Is there a gap in a weighted Motzkin chain?

Each site of an infinite chain has the states |0⟩, |u⟩, |d⟩, and H = Σhᵢ, where hᵢ acts on 2 consecutive sites as P₁ + P₂ + P₃ + P₄, with orthogonal projectors on
P₁: |0u⟩ − 3|u0⟩
P₂: |d0⟩ − 3|0d⟩
P₃: |00⟩ − |ud⟩
P₄: |du⟩
Bound Δ, the infimum of the positive spectrum over all finite defects and domain walls between zero-energy states.

All bounds are rounded outwards (lower ones down, upper ones up). The percentage width comes from the printed bounds.

The moves conserve the count N(u) − N(d). Up to period 3, the repeating patterns on which no term acts are u and d.

Upper bounds. H maps a finite defect in such patterns only to other shapes and positions of it, and any positive level among these is at least Δ (z is the Bloch phase per step, tried at ±1). A search of hundreds of defects for low levels gave these examples:
- …ddd uuu… cannot move. On it H = 1.
- …uuu 0 uuu… only hops, in steps of 1. On it 10H = 10 − 3z − 3z⁻¹. At z = 1 this is 2/5.
- …ddd 0 uuu… reaches more than 1000 shapes. Keeping 3, 10, 40, 200, 1000 of them, always adding the narrowest neighbour (widths up to 2, 6, 21, 101, 501), and minimizing ⟨H²⟩/⟨H⟩, which ignores zero modes, gives Δ ≤ 0.146, 0.10264, 0.10264, 0.10264, 0.10264.

On 3 sites, h₁+h₂ splits the strings on which it acts into connected classes:
000 0ud u0d ud0: [[10,−5,0,−5], [−5,6,−3,0], [0,−3,18,−3], [−5,0,−3,6]]/10, eigenvalues 0, 3/5, 7/5, 2
00u 0u0 u00 uud udu (and 1 more with this spectrum): [[6,−3,0,0,−5], [−3,10,−3,0,0], [0,−3,14,−5,0], [0,0,−5,5,0], [−5,0,0,0,15]]/10, characteristic polynomial (x − 1)(400x⁴ − 1600x³ + 1964x² − 728x + 81), eigenvalues 0.218, 0.309, 1, 1.69, …
0uu u0u uu0 (and 1 more with this spectrum): [[1,−3,0], [−3,10,−3], [0,−3,9]]/10, eigenvalues 0, 7/10, 13/10
0du d0u du0: [[19,−3,0], [−3,2,−3], [0,−3,19]]/10, eigenvalues 1/10, 19/10, 2
duu (and 1 more with this spectrum): 1

Lower bounds. Let εₘ be the least nonzero level of m consecutive terms with open ends. Terms more than 1 apart commute, so their products are ≥ 0, and ‖h‖ ≤ 1. Squaring the block and adding its translates, as Knabe did, then gives Δ ≥ (mεₘ − 1)/(m − 1), which no length below makes positive. More flexibly, a semidefinite program makes Σᵢⱼhᵢhⱼ/(m − |i − j|) − γΣhᵢ/m + Y⊗1 − 1⊗Y ≥ 0 on the block, where Y acts on the excited states of m − 1 terms, within each class of strings that they connect. Over all translates Y cancels and only distant products are missing, so H² ≥ γH and Δ ≥ γ.
m | largest matrix | εₘ ≥ | in the class of | unknowns in Y | γ | seconds
2 | 5 | 1/10 | 0du | 4 | fails (≈ −0.65) | 0.02
3 | 12 | 0.0950 | 0000 | 50 | fails (≈ −0.049) | 0.03
4 | 30 | 0.1013 | 0duuu | 371 | 0.0951 | 0.2
5 | 76 | 0.1013 | 0duuuu | 2625 | 0.10217 | 6
6 | 196 | 0.1013 | 0duuuuu | – | not run | 0.2

What mattered at m = 4. Each version of that inequality is limited by a worst block state (uncertified), whose products at distance 0, 1, … add up to about the best γ, in units of its energy.
version | % of its energy in the leading parts of h | products by distance | γ
Y = 0 | P₄: 52, P₁: 24, P₂: 24 | 1.000, −1.208, 0.017, 0.0003 | none
no products beyond distance 1 | P₃: 46, P₄: 46, P₁: 4, P₂: 4 | 1.000, −1.203 | none
full | P₄: 50.8, P₁: 24.6, P₂: 24.6 | 1.0000, −0.9231, 0.0181, 0.0002 | 0.0951

So 0.10217 ≤ Δ ≤ 0.10264, a width of 0.46% of the upper bound.